Bounds from concavity in the site-dependent Hubbard model on the three-leg ladder at n = 1

Spin-½ electrons move on an infinite one-dimensional lattice with sites A, B, C, D, E and F in each cell. Each cell's bonds, with the far end's cell offset in brackets, are of four types:
  α (legs): A–D, C–F, D–A(1), F–C(1), with t = 1
  β (legs): B–E, E–B(1), with t = 1
  γ (rungs): A–B, B–C, with t = 1.5
  δ (rungs): D–E, E–F, with t = 1.5
Coordination numbers are 3 for A, C, D and F, and 4 for B and E.

  H = −Σ_bonds t T_ij + Σ_sites (U/2) q_i²,

with T_ij = Σ_σ (c†_iσ c_jσ + h.c.) and q_i = n_i − 1. Here U = 6 on A, C and E; U = −2 on B, D and F. There is n = 1 electron per site, and e is the ground-state energy per site. Let x = 1.5 be the hopping on the γ and δ bonds. What do energy bounds at other values of x prove about w = ⟨∂H/∂x⟩ per site, in any ground state at x = 1.5?

Bounds on e and w are rounded outwards (lower ones down, upper ones up). Gaps come from the printed numbers.

Here w = −(1/3)⟨T_ij on γ bonds⟩ − (1/3)⟨T_ij on δ bonds⟩, averaged over equivalent terms. The ground state at x = 1.5 is a trial state at any other x, so e(x) ≤ e(1.5) + (x − 1.5)w. A lower bound at a larger x therefore limits w from below, and one at a smaller x from above.

Lower bounds come from Anderson's argument. In a symmetry-averaged state equivalent terms have equal means, so one cell of H has the same mean as any cluster operator h with the same total coefficient for each type of term. That mean is at least the lowest level of h over all particle numbers. The equivalent sites are A ~ C and D ~ F. The coefficients are optimized on the sites A0 B0 D0 E0, and then on A0 B0 D0 E0 F0 A1 B1, there with T_ij and S_i·S_j allowed on further pairs (S_i the spin at i), in 0.8 s a point. Sites are named by position, so B1 is site B of cell 1. Upper bounds are from matrix-product states of bond dimension up to 56. The gap between the two is given relative to the energy that the upper bound gains over uncorrelated sites, filled at random so as to minimize just the on-site terms.

At x = 1.5, with sites numbered from 1 as listed, the coefficients on four sites round to
  h = −4 T_13 − 2 T_24 − 3 T_12 − 3 T_34 + 6 q_1² − q_2² − 2 q_3² + 3 q_4².
With 0, 1, 2, … electrons the lowest levels are about 6.00, −2.97, −9.65, −11.262, −10.72, −11.262, −9.65, −2.97, 6.00. The proved minimum gives e ≥ −11.2617/6 ≥ −1.877.

At x = 3, the coefficients on four sites round to
  h = −4 T_13 − 2 T_24 − 6 T_12 − 6 T_34 + 6 q_1² − q_2² − 2 q_3² + 3 q_4².
The levels are about 6.00, −5.46, −15.18, −19.02, −21.603, −19.02, −15.18, −5.46, 6.00. The proved minimum gives e ≥ −21.6032/6 ≥ −3.601.

The table's other lower bounds, including all those on 7 sites, come from separate certificates that are not shown. Unless stated otherwise, what follows uses the better lower bound in each row.
x | lower bound, 4 sites | lower bound, 7 sites | upper bound | uncorrelated sites | gap
0 | −1.562 | −1.176 | – | – | –
0.375 | −1.563 | −1.219 | – | – | –
0.75 | −1.567 | −1.340 | −1.041 | −0.500 | 55%
1.125 | −1.663 | −1.497 | – | – | –
1.5 | −1.877 | −1.717 | −1.487 | −0.500 | 23%
2.25 | −2.636 | −2.422 | – | – | –
3 | −3.601 | −3.207 | −2.841 | −0.500 | 16%
4.5 | −5.567 | −4.839 | – | – | –
6 | −7.551 | −6.506 | – | – | –

The chords from x = 1.5 are:
  to 0: w ≤ (−1.487 + 1.176)/1.5 ≤ −0.207
  to 0.375: w ≤ (−1.487 + 1.219)/1.125 ≤ −0.238
  to 0.75: w ≤ (−1.487 + 1.340)/0.75 ≤ −0.196
  to 1.125: w ≤ (−1.487 + 1.497)/0.375 ≤ 0.027
  to 2.25: w ≥ (−2.422 + 1.487)/0.75 ≥ −1.247
  to 3: w ≥ (−3.207 + 1.487)/1.5 ≥ −1.147
  to 4.5: w ≥ (−4.839 + 1.487)/3 ≥ −1.118
  to 6: w ≥ (−6.506 + 1.487)/4.5 ≥ −1.116
So −1.116 ≤ w ≤ −0.238, from x = 6 and 0.375. The trial state has −0.859 (uncertified). With four sites the range is −1.348 to 0.050. The short chord to 2.25 is not the best, and over so small a step the gap 0.23 amounts to 0.31 in w.

At x = 0.75 the best chords go to 1.5 and 0: w ≥ (−1.717 + 1.041)/0.75 ≥ −0.902 and w ≤ (−1.041 + 1.176)/0.75 ≤ 0.180, against −0.394 in the trial state.
At x = 3 the best chords go to 6 and 1.5: w ≥ (−6.506 + 2.841)/3 ≥ −1.222 and w ≤ (−2.841 + 1.717)/1.5 ≤ −0.749, against −0.922 in the trial state.
These two ranges overlap, so they do not prove that w changes at all. Concavity also fills in the table: e(1.875) is at least the average of −1.717 and −2.422, so at least −2.070, and at most −1.487 + 0.375 × (−0.238) ≤ −1.576.